Rabi-coupled bosons on the Union Jack lattice at filling 1

Each site of the infinite Union Jack lattice (a square lattice of A sites, with a B site in every square joined to its corners) holds any number of bosons a and b, with n = n_a + n_b. An A site (1/2 of all) has 4 square bonds and 4 diagonal bonds, and a B site has 4 diagonal bonds.
H = −Σ_square K_ij − 2 Σ_diagonal K_ij + Σ u_i, with K_ij = a_i†a_j + b_i†b_j + h.c. and u = 10n_a(n_a − 1) + 10n_b(n_b − 1) + 60n_a n_b − 2(a†b + b†a).
Bound e, the lowest energy per site at mean density ⟨n⟩ = 1.

Bounds and percentage ranges are rounded outwards (lower ends down, upper ends up). Gaps and other percentages come from the printed numbers.

Anderson's bound writes H as a sum of overlapping cluster Hamiltonians h, each at least its lowest level. A chemical potential handles the density: replacing u by v = u − 6.8n shifts e by −6.8. Each h conserves N = Σ n, so small N can be diagonalized (levels at or near the minimum are rounded down, to certified floors). For the tail of large N, h is bounded by a sum of one-site floors, since ±K_ij ≤ n_i + n_j, and minimizing over the composition, with a†b + b†a ≤ n, gives u ≥ 10n² − 12n.
A square bond has h = −K₁₂ + (1/12)(v₁ + v₂). On |b, b⟩, |a, b⟩, |a, a⟩, |b², 0⟩, |ab, 0⟩, |a², 0⟩ (symmetrized) it is [−17/15, −(1/6)√2, 0, −2, 0, 0; −(1/6)√2, −17/15, −(1/6)√2, 0, −2, 0; 0, −(1/6)√2, −17/15, 0, 0, −2; −2, 0, 0, 8/15, −(1/6)√2, 0; 0, −2, 0, −(1/6)√2, 58/15, −(1/6)√2; 0, 0, −2, 0, −(1/6)√2, 8/15]. For N = 0…4 the lowest levels are 0, −1.733, −2.6036, −2.596, −1.861. For whole n the floor is (5/6)n² − (77/30)n ≥ 2n − 6.2 on each end, so h ≥ 2N − 12.4, which is at least −2.4 from N = 5 on.
A diagonal bond, from A to B, has h = −2K₁₂ + (1/6)v₁ + ¼v₂. For N = 0…4 the lowest levels are 0, −3.867, −5.6601, −5.195, −3.025. For whole n the floor is (5/3)n² − (77/15)n ≥ 5n − 15.4 on A and 2.5n² − 6.7n ≥ 5n − 13.4 on B, so h ≥ 5N − 28.8, which is at least −3.8 from N = 5 on.
So e ≥ 6.8 − 2.6036 + 2 × (−5.6601) ≥ −7.124.

Trial states bound e from above. The best Gutzwiller product of one-site states that was found has probabilities P(0), P(1), … ≈ 0.179, 0.619, 0.188, 0.014, <0.001, … with |⟨a⟩| = 0.88 and |⟨b⟩| = 0.18 on A, and 0.181, 0.682, 0.131, 0.006, <0.001, … with |⟨a⟩| = 0.78 and |⟨b⟩| = 0.19 on B. From its unrounded amplitudes, on-site energy 3.0586 and hopping −7.4125 give e ≤ −4.353. Products of clusters of 2 sites, holding 1/4 of the diagonal bonds, give −4.396. Those of 3 sites, holding 1/6 of the square bonds and 1/3 of the diagonal bonds, give −4.416.

In the table, a cluster's bonds first have equal weights within a class, each with its share of its ends. Then each u, n and bond gets its own weight. The chemical potential is optimized for every entry. Sectors up to the listed N are certified one by one, on symmetric states, which hold the lowest level by Perron–Frobenius. Gaps from the reweighted bounds to −4.416 are relative to T = 7.40, the size of the hopping energy in the cluster product.
clusters | sites | N ≤ | states in the largest sector | e ≥ (equal) | e ≥ (reweighted) | gap | seconds
bonds | 2, 2 | 18 | 1330 | −7.124 | −7.111 | 36% | 0.9
pairs of adjacent bonds of one class | 3, 3, 3 | 8 | 671 | −6.191 | −6.070 | 22% | 1
triangles | 3 | 8 | 671 | −6.046 | −6.046 | 22% | 0.2
two triangles on one bond | 4, 4 | 10 | 10256 | −5.624 | −5.558 | 15% | 3

Once averaged over the lattice's symmetries, a state has the same ⟨n⟩, ⟨u⟩ and ⟨K⟩ throughout each class, and reweighting exploits that. The optimum of the equally weighted two triangles on one bond has these uncertified averages (leaving out a cluster whose bonds' best weights are nearly 0, where any missing share lies):
part | averages | its best share of the class's u or K
α: 2 A sites of degree 2 | ⟨n⟩ = 1.00, ⟨u⟩ = 1.95 | 0.49
β: 1 A site of degree 3 | ⟨n⟩ = 1.03, ⟨u⟩ = 2.69 | 0.50
γ: 1 B site of degree 3 | ⟨n⟩ = 0.99, ⟨u⟩ = 1.74 | 1.00
2 square bonds α–β | ⟨K⟩ = 1.58 | 0.99
2 diagonal bonds α–γ | ⟨K⟩ = 1.48 | 0.61
1 diagonal bond β–γ | ⟨K⟩ = 1.52 | 0.39
After reweighting, ⟨u⟩ = 2.03 on A sites, ⟨u⟩ = 1.77 on B sites, ⟨K⟩ = 1.51 on square bonds and ⟨K⟩ = 1.49 on diagonal bonds. Leaving the weights of n, of u or of the bonds unoptimized gives −5.607, −5.621 or −5.613. With all weights free, also making equivalent sites agree on every P(n) up to n = 4 gives −5.557. Thus −5.557 ≤ e ≤ −4.416, and the Gutzwiller bound is too high by 0.85% to 17% of T.

With the hopping scaled by s, using reweighted triangles:
s | e ≥ | Gutzwiller e ≤
1/4 | −2.225 | −2.000
1/2 | −2.975 | −2.002
3/4 | −4.287 | −2.719
5/4 | −8.088 | −6.329
3/2 | −10.291 | −8.469
2 | −14.948 | −13.005
As e is concave in s, the true hopping energy at s = 1 is at least (−14.948 + 4.416)/1 = −10.532 and at most (−4.416 + 2.225)/0.75 < −2.921.